A particle in a polyomino of 14 squares

· · · A ·
B C D E F
G H I J ·
K L M N ·

A to N are unit squares. Bound the lowest eigenvalue λ of the continuum −∇² in the lettered region, with ψ = 0 on its walls. Then bound the probabilities of some well-occupied squares.

Bounds, including those on probabilities, are rounded outwards (lower ones down, upper ones up). Gaps and the probabilities' ranges come from the printed bounds.

Enlarging the region lowers λ, so the enclosing 5×4 box gives λ ≥ π²(1/25 + 1/16) ≥ 1.011. Rounding it into a disc of the same area 14 also lowers it (Faber–Krahn), so λ ≥ 2.4048²π/14 ≥ 1.297. Along a wall-to-wall chord of length ℓ, the kinetic energy is at least π²/ℓ² per unit probability. Summed over the axis-parallel chords through a point, 1/ℓ² is 1/25 + 1/16 = 41/400 in E; 1/16 + 1/16 = 1/8 in J and N; 1/25 + 1/9 = 34/225 in B, C and D; 1/16 + 1/9 = 25/144 in G, H, I, K, L and M; 1/25 + 1 = 26/25 in F; 1/16 + 1 = 17/16 in A. So λ ≥ 41π²/400 ≥ 1.011.

The inscribed 4×3 rectangle BCDEGHIJKLMN gives λ ≤ 25π²/144 ≤ 1.714. A better trial state mixes the normalized ground states of three rectangles, each extended by zero: u₁ on BCDEGHIJKLMN (4×3, level 1.714), u₂ on BCDEF (5×1, level 10.27) and u₃ on AEJN (1×4, level 10.49). Where they overlap, (∫uᵢuⱼ, ∫∇uᵢ·∇uⱼ) is (0.332, 0.497) for u₁u₂; (0.213, 0.264) for u₁u₃; (0.264, 0.268) for u₂u₃. These are rounded to the safe side, and ψ = 100u₁ + u₂ + u₃ has ∫ψ² ≥ 10111.528 and ∫|∇ψ|² ≤ 17313.496, so λ ≤ 1.713.

Hersch's method gives each shared edge its own number p, and adds p∫ψ² over that edge to the energy on one side and −p∫ψ² on the other, which changes nothing in total. Each square then separates into intervals with these Robin coefficients at their ends (∞ at walls), and λ is at least the lowest square's level. The table gives each interval's two coefficients and its ground state, with rounded constants and coordinates measured within the square, and adds up the exact levels, each rounded down.

square | x ends: ground state | y ends: ground state | level ≥
A | (∞, ∞): sin(πx) | (−2.88, ∞): sinh(2.86(1−y)) | 9.869 − 8.187 = 1.682
B | (∞, −0.8): sin(0.759x) | (−0.6, ∞): sin(1.05(1−y)) | 0.576 + 1.108 = 1.684
C | (0.8, −0.05): cos(0.751x − 0.82) | (−0.6, ∞): sin(1.05(1−y)) | 0.563 + 1.108 = 1.671
D | (0.05, 0.4): cos(0.638x − 0.078) | (−0.54, ∞): sin(1.12(1−y)) | 0.407 + 1.259 = 1.666
E | (−0.4, 2.88): sin(0.843(1−x) + 0.28) | (−0.26, 2.88): sin(0.983(1−y) + 0.33) | 0.710 + 0.966 = 1.676
F | (−2.88, ∞): sinh(2.86(1−x)) | (∞, ∞): sin(πy) | −8.187 + 9.869 = 1.682
G | (∞, −0.8): sin(0.759x) | (0.6, 0.6): cos(1.04y − 0.52) | 0.576 + 1.089 = 1.665
H | (0.8, −0.04): cos(0.759x − 0.81) | (0.61, 0.6): cos(1.05y − 0.53) | 0.576 + 1.097 = 1.673
I | (0.04, 0.69): cos(0.777x − 0.051) | (0.63, 0.54): cos(1.03y − 0.55) | 0.604 + 1.062 = 1.666
J | (−0.69, ∞): sin(0.935(1−x)) | (0.63, 0.26): cos(0.896y − 0.61) | 0.874 + 0.802 = 1.676
K | (∞, −0.8): sin(0.759x) | (∞, −0.6): sin(1.05y) | 0.576 + 1.108 = 1.684
L | (0.8, −0.03): cos(0.767x − 0.81) | (∞, −0.61): sin(1.04y) | 0.588 + 1.082 = 1.670
M | (0.03, 0.77): cos(0.802x − 0.037) | (∞, −0.63): sin(1.02y) | 0.643 + 1.031 = 1.674
N | (−0.77, ∞): sin(0.812(1−x)) | (∞, −0.63): sin(1.02y) | 0.659 + 1.031 = 1.690

Hence λ ≥ 1.665, set by G. Subdividing tightens this. Each row below uses the optimal p on its grid for the lower bound, and Rayleigh–Ritz with piecewise biquadratic functions for the upper one. Graded parts grow as 1:3:5:… from both ends.

parts per side | numbers p | functions | lower | upper | gap/upper | time
1 | 19 | 39 | 1.671 | 1.696 | 1.5% | 9 ms
2 equal | 94 | 189 | 1.678 | 1.692 | 0.83% | 30 ms
4 equal | 412 | 825 | 1.6845 | 1.6906 | 0.36% | 60 ms
8 equal | 1720 | 3441 | 1.6874 | 1.6902 | 0.17% | 0.2 s
8 graded | 1720 | 3441 | 1.6886 | 1.6899 | 0.077% | 0.2 s
16 graded | 7024 | 14049 | 1.68949 | 1.68985 | 0.021% | 1.4 s

The certificate's 1.665 closes 94% of the gap between Faber–Krahn's 1.297 and the upper bound 1.68985.

Add a potential ±v where the ground state has probability P. As a trial state it gives λ(±v) ≤ λ ± vP, so with λ ≤ 1.68985, Hersch's lower bounds on λ(+v) and λ(−v) confine P.

place | v | λ(+v) ≥ | λ(−v) ≥ | proved range of P | best trial state
I | 0.2 | 1.73828 | 1.63812 | 24.2% to 25.9% | 25.0%
H | 0.1 | 1.71296 | 1.66497 | 23.1% to 24.9% | 24.0%
D | 0.2 | 1.70574 | 1.67193 | 7.9% to 9.0% | 8.4%
M | 0.2 | 1.70459 | 1.67315 | 7.3% to 8.4% | 7.9%